The best order of 5 unequal parallel dipoles in a linear harmonic trap

5 classical particles move on the x axis: 1 of kind A (moment q = 1, trap energy 0.5x²), 2 of kind B (moment q = 2, trap energy 0.5x²), 1 of kind C (moment q = 4, trap energy 0.5x²) and 1 of kind D (moment q = 6, trap energy 0.5x²). A pair at distance r adds qq′/r³. Find the order in the ground state, and enclose its energy E₀.

Bounds, including the cost of other orders, are rounded outwards (lower ones down, upper ones up), and the closest rival's energy down and its slack up. Percentages come from the printed bounds.

Clusters first. Write each trap energy as kx²/2. The k total 5, so Lagrange's identity bounds the trap energy below by Σ_pairs kk′r²/10, and each pair can be minimized alone.
pair | number | energy | best r | minimum
AB | 2 | (1/10)r² + 2/r³ | 1.974 | 0.6497
AC | 1 | (1/10)r² + 4/r³ | 2.268 | 0.8573
AD | 1 | (1/10)r² + 6/r³ | 2.46 | 1.0082
BB | 1 | (1/10)r² + 4/r³ | 2.268 | 0.8573
BC | 2 | (1/10)r² + 8/r³ | 2.605 | 1.1312
BD | 2 | (1/10)r² + 12/r³ | 2.825 | 1.3303
CD | 1 | (1/10)r² + 24/r³ | 3.245 | 1.7554
So E₀ ≥ 10.70. The sum of a triple's three such pair energies has the minimum (certified as below) BAB 2.633 (×1), BAC 3.099 (×2), BAD 3.438 (×2), CAD 4.008 (×1), BBC 3.966 (×1), BBD 4.376 (×1), CBD 5.032 (×2). Each pair lies in 3 triples, and dividing the total by 3 gives E₀ ≥ 12.70. The 5 clusters of 4, divided by 3, give 15.01.

In a fixed order each pair energy is convex in x′ − x, so it lies above its tangent at trial positions, a constant force 3qq′/r⁴. The particles then decouple. With G the net force on one from the others, minimizing kx²/2 − Gx gives E ≥ E_trial − Σ (kx − G)²/(2k) for that whole order. Take CBABD at −2.94, −1.2, −0.04, 1.13, 3.04. For each later particle, a row gives the distance, the pair energy and the force on that particle.
C₁ | 1.74, 1.519, 2.618 | 2.9, 0.164, 0.17 | 4.07, 0.119, 0.087 | 5.98, 0.112, 0.056
B₂ | 1.16, 1.281, 3.314 | 2.33, 0.316, 0.407 | 4.24, 0.157, 0.111
A₃ | 1.17, 1.249, 3.202 | 3.08, 0.205, 0.2
B₄ | 1.91, 1.722, 2.705
particle | G | kx | slack
C₁ | −2.931 | −2.94 | 4.1×10⁻⁵
B₂ | −1.214 | −1.2 | 9.8×10⁻⁵
A₃ | 0.082 | −0.04 | 0.0074
B₄ | 0.991 | 1.13 | 0.0097
D₅ | 3.072 | 3.04 | 0.00051
The rows' pair energies sum to 1.914 + 1.754 + 1.454 + 1.722, and the trap adds 10.302. The minimum for CBABD is therefore in [17.128, 17.147].

trial for CBABD | lower | upper | gap/E₀
equal spacing 1.5 from −3, matched to the equilibrium | −31 | 20 | 297%
equilibrium rounded to 0.1 | 15.8 | 17.2 | 8.2%
equilibrium rounded to 0.01 | 17.128 | 17.147 | 0.11%
equilibrium rounded to 0.001 | 17.145937 | 17.146009 | 0.00042%
Measured from the final upper bound, the cluster bounds leave 38%, 26% and 12%.

The closest rival, CBBAD, taken at −3, −1.26, 0.08, 1.25, 2.93, has the unbalanced forces 0.02, −0.112, 0.161, −0.12, 0.05, so it can't go below its energy less its slack, 17.314 − 0.028 = 17.286. Certifying all 30 orders (up to reflection) at their equilibria, in interval arithmetic, took 0.04 s. The table has the lowest 14 and the highest two.
rank | order | spacings | E, at least
1 | CBABD | 1.74, 1.16, 1.16, 1.92 | 17.146006
2 | CBBAD | 1.74, 1.35, 1.16, 1.69 | 17.314
3 | CABBD | 1.52, 1.16, 1.35, 1.91 | 17.392
4 | BCABD | 1.70, 1.37, 1.16, 1.91 | 18.36
5 | BCBAD | 1.69, 1.57, 1.16, 1.68 | 18.64
6 | BBACD | 1.47, 1.16, 1.36, 2.19 | 18.68
7 | BBCAD | 1.46, 1.56, 1.36, 1.70 | 18.99
8 | BABCD | 1.27, 1.14, 1.56, 2.19 | 19.15
9 | BACBD | 1.28, 1.34, 1.57, 1.91 | 19.16
10 | BDABC | 1.85, 1.50, 1.17, 1.73 | 19.23
11 | BBADC | 1.46, 1.16, 1.49, 2.17 | 19.56
12 | BDBAC | 1.84, 1.72, 1.15, 1.52 | 19.66
13 | ACBBD | 1.43, 1.57, 1.34, 1.90 | 19.74
14 | BABDC | 1.27, 1.14, 1.71, 2.16 | 20.11
29 | ACDBB | 1.40, 1.97, 1.69, 1.44 | 23.13
30 | ABDCB | 1.21, 1.68, 1.97, 1.66 | 23.29
The first equilibrium's energy is at most 17.146007. So 17.146006 ≤ E₀ ≤ 17.146007, and the ground state is CBABD. Any inequivalent order costs at least 0.16 more, about 0.93% of E₀.